Energy bounds for the spin-1 Heisenberg chain with bonds from the substitution A → AB, B → BBAA

An infinite chain has spins Sₙ of length 1 (ħ = 1). A bond of type A adds Sₙ·Sₙ₊₁ to H, and one of type B adds −2 Sₙ·Sₙ₊₁. The letters are those of the infinite word that A → AB, B → BBAA generates. Bound the ground-state energy per site, e.

Bounds are rounded outwards (lower ones down, upper ones up). Gaps come from the printed bounds.

The word begins ABBBAABBAABBAAABABBBAABB. The letter counts transform by [[1, 2], [1, 2]], with leading eigenvalue 3, so A and B have frequencies 1/2 and 1/2. Counting longer words in the substituted ones gives theirs likewise. Share each term equally among the windows of three spins that hold it. H is the sum of the windows' operators, so e is at least the mean of their lowest levels.

bonds | frequency | operator | lowest level
AA | 1/4 | 0.5 S₁·S₂ + 0.5 S₂·S₃ | −1.5
AB | 1/4 | 0.5 S₁·S₂ − S₂·S₃ | −1.79244
BA | 1/4 | −S₁·S₂ + 0.5 S₂·S₃ | −1.79244
BB | 1/4 | −S₁·S₂ − S₂·S₃ | −2

So e ≥ −1.7713.

On four spins equal shares give −1.7451. Shares may depend on the word, if they still add up along the chain. These optimized and rounded ones do better:

bonds | frequency | operator | lowest level
AAA | 1/12 | 0.3 S₁·S₂ + 0.4 S₂·S₃ + 0.3 S₃·S₄ | −1.51698
AAB | 1/6 | 0.3 S₁·S₂ + 0.6 S₂·S₃ − 0.9 S₃·S₄ | −2.16297
ABA | 1/12 | 0.1 S₁·S₂ − 0.2 S₂·S₃ + 0.1 S₃·S₄ | −√7/5 ≈ −0.52915
ABB | 1/6 | 0.1 S₁·S₂ − 0.8 S₂·S₃ − 0.3 S₃·S₄ | −1.24047
BAA | 1/6 | −0.9 S₁·S₂ + 0.6 S₂·S₃ + 0.3 S₃·S₄ | −2.16297
BAB | 1/12 | −0.9 S₁·S₂ + 0.8 S₂·S₃ − 0.9 S₃·S₄ | −3.06154
BBA | 1/6 | −0.3 S₁·S₂ − 0.8 S₂·S₃ + 0.1 S₃·S₄ | −1.24047
BBB | 1/12 | −0.3 S₁·S₂ − 1.4 S₂·S₃ − 0.3 S₃·S₄ | −2

So e ≥ −1.7268.

From above, cut the chain into blocks in symmetrized ground states, so that cut bonds average to zero. For example, open blocks have ground energies −2.000 for A, −2.000 for B, −4.646 for AAA, −4.827 for AAB, −5.292 for ABA, −5.507 for ABB, −5.547 for BAB and −6.000 for BBB. Optimized cuts give e ≤ −0.99999 for blocks of up to 2 spins, −1.358 for 4, −1.455 for 6, −1.514 for 8 and −1.543 for 10. With up to six, the main blocks are BABBB (22% of the spins), ABBA (18%) and ABBAA (11%). After 6 substitutions A and B become blocks of 486 and 972 spins that tile the chain with the frequencies of A and B. On them, matrix-product states of bond dimension 16 have energies of at most −808.18 and −1616.63, so the mean energy over the mean length gives e ≤ −1.663.

In the optimized lower bounds below, each window may pass to the next any operator on their common spins, which can beat the shares printed above. A gap is the distance to −1.663, as a fraction of |e| ≈ 1.663.

spins | words | equal shares | gap | optimized | gap | time
3 | 4 | −1.7713 | 6.5% | −1.7713 | 6.5% | 0.2 s
4 | 8 | −1.7451 | 4.9% | −1.721 | 3.5% | 0.8 s
5 | 12 | −1.721 | 3.5% | −1.692 | 1.7% | 2 s
6 | 16 | −1.713 | 3.0% | −1.682 | 1.1% | 18 s

Hence −1.682 ≤ e ≤ −1.663. The lower bound comes from the optimized windows of six spins in this table, by a separate certificate that is not printed.